Three lower bounds compared for a three-term power-law potential in three dimensions

(a) A particle in three dimensions has H = −∇² + V with V = 2r² − r/2 − 4/r (ħ²/2m = 1). E₀ is its lowest energy. Bound E₀ by a solvable potential, by a factorization and by Temple's inequality.
(b) As in (a), with V = 2r² − r − 4/r.

Bounds are rounded outwards (lower ones down, upper ones up). Gaps, percentages and ratios of misses come from the rounded numbers as printed.

(a) The ground state has no node, so work among radial states. Here ∇²ψ = ψ″ + 2ψ′/r, with weight r².

The Coulomb potential V₀ = −9/(2r) has levels eₙ = −81/(16(n + 1)²). Since
  r(V − V₀ − 6/5) = 2r³ − r²/2 − 6r/5 + 1/2 = (r − 1/2)²(2r + 11/10) + (2/5)(r − 3/4)² ≥ 0
min–max gives E₀ ≥ −81/16 + 6/5 = −309/80.

For real W(r), integrating ‖ψ′ + Wψ‖² by parts gives H = A†A + U, with A = d/dr + W and U = V + div W − W², where div W = W′ + 2W/r (it is enough to treat ψ that vanish near r = 0). As A†A ≥ 0, E₀ ≥ inf U, and a number lies under U if the difference can be written with no negative term. With W = kr + b + a/r, U = (2 − k²)r² − (2bk + 1/2)r − 2ak − b² + 3k + (−2ab + 2b − 4)/r + (a − a²)/r², and inf U is largest near a = 0.0155, b = 1.89 and k = 0.610. For W = 3r/5 + 19/10 + 1/(60r),
  div W = 9/5 + 19/(5r) + 1/(60r²) and W² = 9r²/25 + 57r/25 + 363/100 + 19/(300r) + 1/(3600r²)
  U = 41r²/25 − 139r/50 − 183/100 − 79/(300r) + 59/(3600r²)
  r²(U + 10/3) = 41r⁴/25 − 139r³/50 + 451r²/300 − 79r/300 + 59/3600 = (41/25)(r² − 139r/164 + 1/12)² + (361/7200)(r − 6/19)² + 517r²/295200 ≥ 0
so E₀ ≥ −10/3 > −3.334.

Let E₁ be the next level in this sector. The Coulomb potential V₀ = −8/r has levels eₙ = −16/(n + 1)². Since
  r(V − V₀ − 27/5) = 2r³ − r²/2 − 27r/5 + 4 = (r − 1)²(2r + 31/10) + (2/5)(r − 3/2)² ≥ 0
min–max gives E₁ ≥ −4 + 27/5 = 7/5. If E₁ ≥ ρ, then (H − E₀)(H − ρ) ≥ 0, so a state of mean energy η < ρ and variance σ² gives Temple's bounds η − σ²/(ρ − η) ≤ E₀ ≤ η.

For ψ = (1 + r)φ with φ = e^(−3r), (H + 3)ψ = (2r³ + 3r²/2 − 13r/2 + 2)φ. Averaging over the normalized φ², ⟨rⁿ⁺¹⟩/⟨rⁿ⟩ = (n + 3)/6, so ⟨r⟩ = 1/2, ⟨r²⟩ = 1/3, ⟨r³⟩ = 5/18, ⟨r⁴⟩ = 5/18, ⟨r⁵⟩ = 35/108 and ⟨r⁶⟩ = 35/81. Then
  ‖ψ‖² = ⟨r² + 2r + 1⟩ = 1/3 + 1 + 1 = 7/3
  (ψ, (H + 3)ψ) = ⟨2r⁴ + 7r³/2 − 5r² − 9r/2 + 2⟩ = 5/9 + 35/36 − 5/3 − 9/4 + 2 = −7/18
  ‖(H + 3)ψ‖² = ⟨4r⁶ + 6r⁵ − 95r⁴/4 − 23r³/2 + 193r²/4 − 26r + 4⟩ = 140/81 + 35/18 − 475/72 − 115/36 + 193/12 − 13 + 4 = 625/648
so η = −3 + (−7/18)/(7/3) = −19/6 and σ² = (625/648)/(7/3) − (1/6)² = 583/1512. Thus E₀ ≥ −19/6 − (583/1512)/(7/5 + 19/6) > −3.252.

So −3.252 ≤ E₀ ≤ −3.166, a gap of 1.6% of the kinetic energy (5.45). Numerically (uncertified) E₀ ≈ −3.1901. On the same scale the lower bounds −3.863, −3.334 and −3.252 miss it by 12%, 2.6% and 1.1%, and the upper by 0.44%. Here Temple's inequality comes 0.1439/0.0619 ≈ 2.3 times closer than the factorization.

(b) The Coulomb potential V₀ = −22/(5r) has levels eₙ = −121/(25(n + 1)²). Since
  r(V − V₀ − 3/4) = 2r³ − r² − 3r/4 + 2/5 = 2r(r − 1/2)² + (r − 5/8)² + 3/320 ≥ 0
min–max gives E₀ ≥ −121/25 + 3/4 = −409/100.

With W = kr + b + a/r, U = (2 − k²)r² − (2bk + 1)r − 2ak − b² + 3k + (−2ab + 2b − 4)/r + (a − a²)/r², and inf U is largest near a = 0.0176, b = 1.88 and k = 0.536. For W = r/2 + 19/10 + 1/(60r),
  div W = 3/2 + 19/(5r) + 1/(60r²) and W² = r²/4 + 19r/10 + 272/75 + 19/(300r) + 1/(3600r²)
  U = 7r²/4 − 29r/10 − 319/150 − 79/(300r) + 59/(3600r²)
  r²(U + 183/50) = 7r⁴/4 − 29r³/10 + 23r²/15 − 79r/300 + 59/3600 = (7/4)(r² − 29r/35 + 1/12)² + (169/4200)(r − 7/26)² + 19/14400 ≥ 0
so E₀ ≥ −183/50 = −3.66.

The Coulomb potential V₀ = −8/r has levels eₙ = −16/(n + 1)². Since
  r(V − V₀ − 39/8) = 2r³ − r² − 39r/8 + 4 = 2r(r − 5/4)² + 4(r − 1)² ≥ 0
min–max gives E₁ ≥ −4 + 39/8 = 7/8.

For ψ = (1 + r)φ with φ = e^(−3r), (H + 3)ψ = (2r³ + r² − 7r + 2)φ. Averaging over the normalized φ², ⟨rⁿ⁺¹⟩/⟨rⁿ⟩ = (n + 3)/6, so ⟨r⟩ = 1/2, ⟨r²⟩ = 1/3, ⟨r³⟩ = 5/18, ⟨r⁴⟩ = 5/18, ⟨r⁵⟩ = 35/108 and ⟨r⁶⟩ = 35/81. Then
  ‖ψ‖² = ⟨r² + 2r + 1⟩ = 1/3 + 1 + 1 = 7/3
  (ψ, (H + 3)ψ) = ⟨2r⁴ + 3r³ − 6r² − 5r + 2⟩ = 5/9 + 5/6 − 2 − 5/2 + 2 = −10/9
  ‖(H + 3)ψ‖² = ⟨4r⁶ + 4r⁵ − 27r⁴ − 6r³ + 53r² − 28r + 4⟩ = 140/81 + 35/27 − 15/2 − 5/3 + 53/3 − 14 + 4 = 247/162
so η = −3 + (−10/9)/(7/3) = −73/21 and σ² = (247/162)/(7/3) − (10/21)² = 1129/2646. Thus E₀ ≥ −73/21 − (1129/2646)/(7/8 + 73/21) = −23515/6579 > −3.575.

So −3.575 ≤ E₀ ≤ −3.476, a gap of 1.9% of the kinetic energy (5.25). Numerically (uncertified) E₀ ≈ −3.5003. On the same scale the lower bounds −4.090, −3.660 and −3.575 miss it by 11%, 3.0% and 1.4%, and the upper by 0.46%. Here Temple's inequality comes 0.1597/0.0747 ≈ 2.1 times closer than the factorization.